A local average in the hard-core lattice gas on the pyrochlore lattice

The infinite pyrochlore lattice has sites A, B, C and D in each cell (x,y,z). The bonds are A–B, A–B(−1,0,0), A–C, A–C(0,−1,0), A–D, A–D(0,0,−1), B–C, B–C(1,−1,0), B–D, B–D(1,0,−1), C–D, C–D(0,1,−1) and their translates, where a bare letter means cell 0. Each site holds n = 0 or 1 particles. The Boltzmann weight has a factor (1 − nᵢnⱼ) for each bond and (1/2)^nᵢ for each site. Bound ⟨nᵢ⟩ on site A, averaged over the lattice's symmetries, in any periodic Gibbs state.

Bounds are rounded outwards (lower ones down, upper ones up), and the gaps between them come from the printed numbers.

Averaging over lattice symmetries keeps a state Gibbs. In a Gibbs state any finite set of free sites has Boltzmann probabilities given its boundary (the Dobrushin–Lanford–Ruelle equations), but the boundary's distribution is unknown. So any quantity's average lies between its least and greatest conditional mean, and terms that average to zero by symmetry may be added to it first. The tables give these conditional means, with one boundary state for each distinct row of means, and in each ⟨X⟩ is the wanted average. Boundary states that break an exclusion, or leave the free sites no allowed state, cannot occur and are left out.

Let site 0 = A be free, with the boundary 1 = B, 2 = B(−1,0,0), 3 = C, 4 = C(0,−1,0), 5 = D, 6 = D(0,0,−1). Take X = n₀ and Y = (n₁ + n₂ + n₃ + n₄ + n₅ + n₆)/6. By symmetry ⟨X⟩ = ⟨Y⟩.
boundary | odds 0:1 | X | Y | X − (2/3)(X − Y) | X − (1/2)(X − Y)
000000 | 2:1 | 1/3 | 0 | 1/9 | 1/6
000001 | 1:0 | 0 | 1/6 | 1/9 | 0.083
000011 | 1:0 | 0 | 1/3 | 0.222 | 1/6
X − (2/3)(X − Y) is least at 000000 and 000001, so ⟨X⟩ ≥ 1/9. X − (1/2)(X − Y) is greatest at 000000 and 000011, so ⟨X⟩ ≤ 1/6.

Let sites 0 = B(−1,0,0) and 1 = A be free, with the boundary 2 = A(−1,0,0), 3 = C(−1,0,0), 4 = C(0,−1,0), 5 = D(−1,0,0), 6 = D(0,0,−1), 7 = B, 8 = C, 9 = D. Take X = (n₀ + n₁)/2, Y = (n₂ + n₃ + n₄ + n₅ + n₆ + n₇ + n₈ + n₉)/8 and V = (n₄ + n₆)/2. By symmetry ⟨X⟩ = ⟨Y⟩ and ⟨X⟩ = ⟨V⟩.
boundary | odds 00:01:10 | X | Y | V | X − (4/9)(X − Y) − (1/9)(X − V) | X − (2/5)(X − Y)
00000000 | 2:1:1 | 1/4 | 0 | 0 | 1/9 | 3/20
00000001 | 2:0:1 | 1/6 | 1/8 | 0 | 0.130 | 3/20
00001000 | 1:0:0 | 0 | 1/8 | 1/2 | 1/9 | 0.050
00001001 | 1:0:0 | 0 | 1/4 | 1/2 | 0.167 | 0.100
00010001 | 1:0:0 | 0 | 1/4 | 0 | 1/9 | 0.100
00011001 | 1:0:0 | 0 | 3/8 | 1/2 | 0.222 | 3/20
X − (4/9)(X − Y) − (1/9)(X − V) is least at 00000000, 00001000 and 00010001, so ⟨X⟩ ≥ 1/9. X − (2/5)(X − Y) is greatest at 00000000, 00000001 and 00011001, so ⟨X⟩ ≤ 3/20.

Using every such identity gives a linear program for the boundary states' probabilities. Each row below adds one set of free sites, which replaces any that it contains. Gaps are relative to |⟨nᵢ⟩|, which is 0.131 at the last row's midpoint.
region added | unknowns | ⟨nᵢ⟩ ≥ | ⟨nᵢ⟩ ≤ | gap | time
each single site | 4 | 0.111 | 0.167 | 43% | 0.01 s
B(−1,0,0), A | 17 | 0.111 | 0.139 | 21% | 0.02 s
C(0,−1,0), B(−1,0,0), A | 32 | 0.111 | 0.135 | 18% | 0.04 s
A, B, A(1,0,0) | 75 | 0.121 | 0.135 | 11% | 0.1 s
D(0,0,−1), C(0,−1,0), B(−1,0,0), A | 62 | 0.121 | 0.135 | 11% | 0.1 s
B(0,−1,0), C(0,−1,0), A(1,−1,0), A, B | 485 | 0.1286 | 0.1339 | 4.0% | 0.9 s
B(0,−1,0), C(0,−1,0), A(1,−1,0), C(1,−1,0), A, B | 154 | 0.1286 | 0.1339 | 4.0% | 0.3 s
A, B, C, A(1,0,0), C(1,0,0), A(0,1,0), B(0,1,0) | 1,045 | 0.1295 | 0.1328 | 2.5% | 6 s

In row 5, the range is [0.000, 0.167] from one region and its own symmetries alone, [0.114, 0.135] with identities between single sites and [0.121, 0.135] with those between pairs. With the weight (1/2)^(nᵢ) changed to w^(nᵢ), row 5 gives [0.086, 0.091] at w = 1/5, [0.106, 0.116] at w = 1/3, [0.130, 0.148] at w = 2/3 and [0.136, 0.156] at w = 4/5.